Weighted clusters for a compass-type model on the triangle-decorated kagome lattice, K = (−1, −1, −1)

Spins 1/2 with Pauli matrices σ = (X, Y, Z) sit on the infinite kagome lattice with an extra site joined to both ends of every bond. Its 2D cell has nine sites (A1 to A3, B1 to B6), and A2(0,1) is A2 shifted by (0,1) cells. Each cell's 18 bonds form three symmetry classes:
class 1, K₁ = −1: x-bonds A1–A2, A1–A3, A2–A3; y-bonds A1–A2(0,1), A1–A3(−1,1), A2–A3(−1,0) (original bonds, making a connected net)
class 2, K₂ = −1: x-bonds A1–B2, A2–B3, A3–B5; y-bonds A1–B1, A2–B4, A3–B6 (making three-site paths)
class 3, K₃ = −1: x-bonds A1–B4, A2–B6, A3–B1; y-bonds A1–B5(−1,1), A2–B2(0,−1), A3–B3(1,0) (making three-site paths)
H = Σ K σᵞᵢσᵞⱼ counts each bond once. Here γ is the bond's own axis. Bound the ground-state energy per site, e.

Bounds are rounded outwards (lower ones down, upper ones up). Gaps and percentages come from the printed numbers.

Let k₁, k₂, k₃ be the means of ⟨σᵞσᵞ⟩ over each class. Then e = −(2/3)k₁ − (2/3)k₂ − (2/3)k₃. A symmetry that permutes the bonds' axes permutes X, Y and Z with them, by a rotation that includes time reversal if the permutation is odd. A site's half of its bonds splits by axis into anticommuting sums, with norms (2, 2) at A1 and (0.5, 0.5) at B1. Their squares add, so e ≥ −(1/3)√(2² + 2²) − (2/3)√(0.5² + 0.5²) ≥ −1.4143.

Any state bounds e from above. These repeat a unit along the given cell vectors, perhaps with commuting or disjoint gates on top, so that interval arithmetic can evaluate them on the infinite lattice.
optimized unit | repeated by | e ≤
nine unentangled spins | (1,0) (0,1) | −1 + 10⁻⁶
nine spins with 18 commuting gates exp(−iθSᶻSᶻ), one a bond, in local axes | (1,0) (0,1) | −1.0896
one 15-site and one 12-site cluster | (1,1) (1,−2) | −1.0829
one 9-site cluster joined by two 4-site gates | (1,0) (0,1) | −1.1015

For Anderson's cluster bound, spread one cell's total couplings, −6 for k₁, −6 for k₂ and −6 for k₃, over the matching terms in a cluster, to make an operator W. Averaged over its symmetry copies, ⟨W⟩ = 9e in the ground state, so e ≥ λ/9 for its lowest eigenvalue λ. The weights can be tuned, and other terms added with weights that cancel over equivalent places, since neither changes that average. These are six of 47 clusters tried with tuned weights, each the best trade-off of bound and simplicity in its size range, except IV, picked as a weaker contrast:
I, B1 with its two neighbours and two further sites: B1, A1, A3, A2, B5(−1,1)
II, a class-2 bond with five of its seven neighbours: A1, B2, A2(0,1), A3(−1,1), B5(−1,1), A3, A2
III, A1 with its eight neighbours: A1, B1, B2, A3, A2(0,1), A2, A3(−1,1), B4, B5(−1,1)
IV, a class-1 triangle with six of its 15 neighbours: A1, A2, A3, B1, B4, B6, B2, B3, B5
V, A1 with its eight neighbours and two further sites: A1, B1, B2, A3, A2(0,1), A2, A3(−1,1), B4, B5(−1,1), B2(0,−1), B1(−1,1)
VI, a class-1 triangle with nine of its 15 neighbours: A1, A2, A3, B1, B4, B6, B2(0,−1), B3(1,0), B5(−1,1), A1(0,−1), A2(1,0), A3(−1,1)

The table has certified lower bounds on e, with the number of free weights in brackets. The gap is from a row's best bound to the best trial state's energy, relative to that energy's magnitude, 1.1015.
cluster | sites | bonds by class | equal weights | tuned weights | added pair terms | added four-site terms | gap | seconds
I | 5 | 3+1+2 | −1.4234 | −1.2767 (3) | −1.2767 (9) | none free | 16% | 0.1
II | 7 | 6+2+2 | −1.3541 | −1.2517 (7) | −1.2159 (29) | not run | 10% | 0.3
III | 9 | 6+4+4 | −1.2977 | −1.2246 (4) | −1.1538 (15) | not run | 4.7% | 0.5
IV | 9 | 3+6+3 | −1.6853 | −1.4354 (1) | −1.1993 (4) | not run | 8.9% | 0.3
V | 11 | 6+4+6 | −1.2445 | −1.2012 (5) | −1.1537 (27) | not run | 4.7% | 9
VI | 12 | 6+6+6 | −1.2574 | −1.2269 (3) | −1.2092 (14) | not run | 9.8% | 6
On V, tuned weights close 30% of the gap from −1.2445 and added pair terms 33%. The 11 sites of V beat the 12 of VI by 0.0555.

Number the sites of V from 1 to 11. Each row's terms share its weight evenly.
for | terms | equal weight | mean in a ground state of that W | tuned weight
k₁ | 1–4, 1–5 | −2 | 0.652 | −1.6
k₁ | 1–6, 1–7 | −2 | 0.487 | −4.7
k₁ | 4–6, 5–7 | −2 | 0.604 | 0.3
k₂ | 1–2, 1–3 | −3 | 0.546 | −4.1
k₂ | 6–8, 7–9 | −3 | 0.715 | −1.9
k₃ | 1–8, 1–9 | −2 | 0.484 | −3
k₃ | 2–4, 3–5 | −2 | 0.749 | −1.4
k₃ | 6–10, 7–11 | −2 | 0.733 | −1.6
Equal weights let k₃ be 0.484 on 1–8 but 0.749 on the equivalent 2–4. Tuning gives these two terms the weights −1.5 and −0.70, and both means become 0.612 in a mixture of the tuned W's lowest states. With these rounded weights, interval Cholesky factorization proves W ≥ −10.8106, so e ≥ −1.2012.

The best lower bound is the table's entry for V with added pair terms, whose certificate isn't printed. So −1.1537 ≤ e ≤ −1.1015, which is 0.1015 to 0.1537 below the unentangled state's −1.
uncertified mean | optimum of cluster V | best trial state | difference × coefficient in e
k₁ | 0.5534 | 0.5185 | 0.0233
k₂ | 0.5952 | 0.5652 | 0.0200
k₃ | 0.5819 | 0.5687 | 0.0088
The last column adds up to 0.0521, which differs from cluster V's gap of 0.0522 owing to rounding.

Retuning cluster V, without added terms, at other values of K₂ gives these bounds, beside its uncertified means:
K₂ | e ≥ | k₁ | k₂ | k₃
−1.75 | −1.5155 | 0.57 | 0.65 | 0.57
−1.5 | −1.4084 | 0.57 | 0.64 | 0.58
−1.25 | −1.3034 | 0.58 | 0.62 | 0.60
−0.75 | −1.1027 | 0.59 | 0.58 | 0.63
−0.5 | −1.0092 | 0.60 | 0.54 | 0.64
0 | −0.8519 | 0.61 | 0.13 | 0.67
Used as a trial state at another K₂, the original ground state has energy e + ((2/3)k₂)(K₂ + 1), which can't be below that row's bound. Since e ≤ −1.1015, K₂ = 0 gives k₂ ≥ (−0.8519 + 1.1015)/(2/3) ≥ 0.374 and K₂ = −1.75 gives k₂ ≤ (−1.5155 + 1.1015)/(−0.5) ≤ 0.828.